Bottom of the lowest band, from local energies, in a face-centred cubic lattice with space group F432

A particle in the infinite continuum has H = −∇² + V, where

V = −0.8 C₁ + 0.3 C₂ − 0.1 C₃
C₁ = cos x cos y cos z
C₂ = cos 2x + cos 2y + cos 2z
C₃ = sin 5x sin 3y sin z − sin 5x sin y sin 3z + cyclic

Lengths are in units of a/2π and energies of (2πħ/a)²/2m, for a cube of side a. Reciprocal vectors G = (h, j, l) have integer entries that are all even or all odd, and |G|² = h² + j² + l². Bound the least energy E₀, which is measured from V's mean. “+ cyclic” adds the two images, under x → y → z → x, of all the terms before it in its sum.

Bounds are rounded outwards (lower ones down, upper ones up). Percentages come from the printed numbers.

Term by term V ≥ −(0.8×1 + 0.3×3 + 0.1×6) = −2.3, and subdividing the cell proves V ≥ v = −0.901. To improve on E₀ ≥ −0.901, write H = (∇ + ∇S)†·(∇ + ∇S) + ε, with S real and periodic. Here ε = V + ∇²S − |∇S|² is the local energy of exp(−S). The first term is nonnegative and annihilates exp(−S), so min ε ≤ E₀ ≤ max ε (Barta).

Build S from C₁ and C₂. Each symmetrized wave C below has −∇²C = tC, so its coefficient in ∇Cᵢ·∇Cⱼ is that in CᵢCⱼ times (tᵢ + tⱼ − t)/2.

wave | t | size at most
C₁ | 3 | 1
C₂ | 4 | 3
C₃ | 35 | 6
C₄ = cos(2x + 2y) + cos(2x − 2y) + cyclic | 8 | 6
C₅ = cos 3x cos y cos z + cyclic | 11 | 3
C₆ = cos 2x cos 2y cos 2z | 12 | 1
C₇ = cos 4x + cos 4y + cos 4z | 16 | 3

C₁² = 1/8 + (1/8) C₂ + (1/16) C₄ + (1/8) C₆, so |∇C₁|² = 3/8 + (1/8) C₂ − (1/16) C₄ − (3/8) C₆
C₁C₂ = (3/2) C₁ + (1/2) C₅, so ∇C₁·∇C₂ = 3 C₁ − C₅
C₂² = 3/2 + C₄ + (1/2) C₇, so |∇C₂|² = 6 − 2 C₇

For S = s₁C₁ + s₂C₂, ε has mean −0.375 s₁² − 6 s₂², and its terms include C₁ times −0.8 − 3 s₁ − 6 s₁s₂, C₂ times 0.3 − 4 s₂ − 0.125 s₁² and C₃ times −0.1.

The coefficients −4/15 and 0.075 would make ∇²S cancel those terms of V. Tuned for a term-by-term estimate, S = −0.23 C₁ + 0.073 C₂ gives
ε = −0.0518115 − 0.00926 C₁ + 0.0013875 C₂ − 0.1 C₃ + 0.00330625 C₄ − 0.03358 C₅ + 0.0198375 C₆ + 0.010658 C₇.
The waves add up to at most 0.78582 in size, so E₀ ≥ −0.8377.

Tuned for the true minimum, S = −0.21 C₁ + 0.088 C₂ gives
ε = −0.0630015 − 0.05912 C₁ − 0.0575125 C₂ − 0.1 C₃ + 0.00275625 C₄ − 0.03696 C₅ + 0.0165375 C₆ + 0.015488 C₇.
At (0, 0, 0), ε ≈ −0.3260, and subdivision proves −0.3292 ≤ ε ≤ 0.276 everywhere.

Since min ε is concave in S, it can be maximized numerically, and then proved by subdivision. The listed waves join S in order of their terms' sizes in the last ε above. The shortfall is measured from the upper end of −0.05223 ≤ E₀ ≤ −0.05222, which Ritz's method and a Schur complement give in 454 fully symmetric functions (the ground state is positive, so it has that symmetry).

waves in S | rounded coefficients of C₁, C₂ | E₀ ≥ | relative shortfall | time
C₁ and C₂ | −0.21, 0.088 | −0.3292 | 530% | 0.3 s
+ C₃, C₅ | −0.22, 0.071 | −0.0821 | 57% | 2.1 s
+ C₄, C₆, C₇ | −0.23, 0.073 | −0.0576 | 10% | 0.7 s
+ 7 more from the previous row's ε | −0.23, 0.073 | −0.0538 | 3.0% | 1.0 s

Add one wave to C₁ and C₂ and optimize again. C₃ with a rounded coefficient of −0.0027 gives E₀ ≥ −0.0975 (removing 84% of the shortfall), C₄ with 0.0061 gives −0.2965 (12%), C₅ with −0.0054 gives −0.3197 (3.4%) and C₆ with −0.011 gives −0.3164 (4.6%). C₇ removes little or nothing.

Second-order perturbation theory gives −0.8²×(1/8)/3 − 0.3²×(3/2)/4 − 0.1²×(3/4)/35 ≈ −0.06063, which is provably too low, by about 16% of |E₀|.